Effective mass along ∇x from the ground state's density, in a body-centred tetragonal lattice with space group I4₁/a

In the infinite continuum, H = −∇² + (∇²√ρ)/√ρ has ground state √ρ, where

ρ = 1 − 0.2 C₁ − 0.2 C₂
C₁ = cos x cos z + sin y sin z
C₂ = sin(2x + y) sin z − cos(x − 2y) cos z

The coordinates are the phases of the reciprocal basis vectors, in which ∇² = ∂x² + ∂y² + 1.5∂z². For small k along ∇x the lowest band is φ|k|². Bound φ = m/m*, which is also a mean-field condensate's superfluid fraction at this density.

Bounds are rounded outwards (lower ones down, upper ones up). Percentages come from the printed numbers.

For periodic u, the state √ρ exp(iκ(x + u)) has energy κ²J, where J = ⟨ρ|∇(x + u)|²⟩ is a mean over the cell. The best u is exact to order κ², so φ = min J. Subdividing the cell proves 0.43 ≤ ρ ≤ 1.57, so φ ≥ 0.43. By Cauchy–Schwarz, any conserved current also gives a lower bound. A uniform one gives φ ≥ 1/⟨1/ρ⟩ ≥ 0.95, and straight streamlines (Leggett) the mean of each line's harmonic mean, φ ≥ 0.96. At fixed x, ρ averages to 1, so no u(x) improves on φ ≤ 1.

Any u has a residual r = ∇·ρ∇(x + u), and correcting it would lower J by exactly ⟨r (−∇·ρ∇)⁻¹ r⟩. Replacing ρ there by its extremes puts the minimum between J − R/0.43 and J − R/1.57, where R = ⟨r (−∇²)⁻¹ r⟩. These 21 waves are needed, with −∇²f = tf:

wave | t | mean square
f₁ = sin x cos z | 2.5 | 1/4
f₂ = cos(2x + y) sin z | 6.5 | 1/4
f₃ = sin(x − 2y) cos z | 6.5 | 1/4
f₄ = sin 2x | 4 | 1/2
f₅ = sin 2y | 4 | 1/2
f₆ = sin(2x + 2y) | 8 | 1/2
f₇ = sin(2x − 2y) | 8 | 1/2
f₈ = cos(x + y) sin 2z | 8 | 1/4
f₉ = cos(x − y) sin 2z | 8 | 1/4
f₁₀ = sin 2x cos 2z | 10 | 1/4
f₁₁ = sin 2y cos 2z | 10 | 1/4
f₁₂ = sin(2x + 2y) cos 2z | 14 | 1/4
f₁₃ = sin(2x − 2y) cos 2z | 14 | 1/4
f₁₄ = cos(3x + y) sin 2z | 16 | 1/4
f₁₅ = cos(3x − y) sin 2z | 16 | 1/4
f₁₆ = cos(x + 3y) sin 2z | 16 | 1/4
f₁₇ = cos(x − 3y) sin 2z | 16 | 1/4
f₁₈ = sin(4x + 2y) | 20 | 1/2
f₁₉ = sin(2x − 4y) | 20 | 1/2
f₂₀ = sin(4x + 2y) cos 2z | 26 | 1/4
f₂₁ = sin(2x − 4y) cos 2z | 26 | 1/4

∇x·∇C₁ = −f₁ and ∇x·∇C₂ = 2 f₂ + f₃. So u = 0 has r = 0.2 f₁ − 0.4 f₂ − 0.2 f₃ and R = 0.2²×(1/4)/2.5 + 0.4²×(1/4)/6.5 + 0.2²×(1/4)/6.5 ≈ 0.01169, giving 0.972 ≤ φ ≤ 0.993. Next vary u in f₁, f₂ and f₃.

−∇·(C₁∇f₁) = (1/2) f₄ − f₈ + f₉ + (5/4) f₁₀
−∇·(C₂∇f₁) = −(1/2) f₇ + (1/2) f₈ − (3/4) f₁₁ − (5/4) f₁₃ − (3/2) f₁₄
−∇·(C₁∇f₂) = −f₄ + (3/2) f₆ + (3/2) f₈ + (7/4) f₁₀ − (9/4) f₁₂ + (5/2) f₁₄
−∇·(C₂∇f₂) = −2 f₁₅ − 2 f₁₆ + (5/2) f₁₈ − (13/4) f₂₀
−∇·(C₁∇f₃) = −f₅ + (3/2) f₇ − (3/2) f₉ − (7/4) f₁₁ + (9/4) f₁₃ + (5/2) f₁₇
−∇·(C₂∇f₃) = −2 f₁₅ + 2 f₁₆ − (5/2) f₁₉ − (13/4) f₂₁

With coefficients c₁, c₂ and c₃, J = 1 − 0.1 c₁ + 0.2 c₂ + 0.1 c₃ + 0.625 c₁² + 1.625 c₂² + 1.625 c₃². Near its minimum, u = 0.08 f₁ − 0.062 f₂ − 0.031 f₃ has J ≈ 0.988308 and
r = 0.003 f₂ + 0.0015 f₃ + 0.0204 f₄ + 0.0062 f₅ − 0.0186 f₆ − 0.0173 f₇ − 0.0266 f₈ + 0.0253 f₉ − 0.0017 f₁₀ − 0.00115 f₁₁ + 0.0279 f₁₂ − 0.03395 f₁₃ − 0.055 f₁₄ + 0.0372 f₁₅ + 0.0124 f₁₆ − 0.0155 f₁₇ − 0.031 f₁₈ + 0.0155 f₁₉ + 0.0403 f₂₀ + 0.02015 f₂₁.
Then R ≈ 0.000299 (its largest parts being 17% from f₄, 16% from f₁₄ and 8.0% from f₁₈), so 0.98761 ≤ φ ≤ 0.98812. The best u has the symmetry of ∇x·∇ρ, and all such waves up to a cutoff give:

symmetrized waves in u | J ≤ | φ ≥ | φ ≤ | width/(1 − φ) | time
8 with t ≤ 6.5 | 0.98826 | 0.98768 | 0.98810 | 3.5% | 1 ms
18 with t ≤ 14 | 0.98814 | 0.98782 | 0.98805 | 1.9% | 1 ms
42 with t ≤ 20 | 0.988016 | 0.987955 | 0.987999 | 0.37% | 1 ms
102 with t ≤ 38.5 | 0.9879884 | 0.9879857 | 0.9879877 | 0.017% | 3 ms
226 with t ≤ 64 | 0.98798705 | 0.98798699 | 0.98798703 | 0.00033% | 5 ms

So 1.01215903 ≤ m*/m ≤ 1.01215908. Second order in ρ − 1 gives 1 − 0.01169, which is provably too high, by about 2.7% of 1 − φ. Along ∇z, φ lies in [0.9828, 0.9829], so that direction is heavier.

Changing the modulation gives:

ρ | second order | certified φ
1 − 0.1 C₁ − 0.1 C₂ | 0.9971 | [0.9970, 0.9971]
1 − 0.2 C₂ | 0.9923 | [0.9922, 0.9923]
1 − 0.2 C₁ | 0.9960 | [0.9959, 0.9960]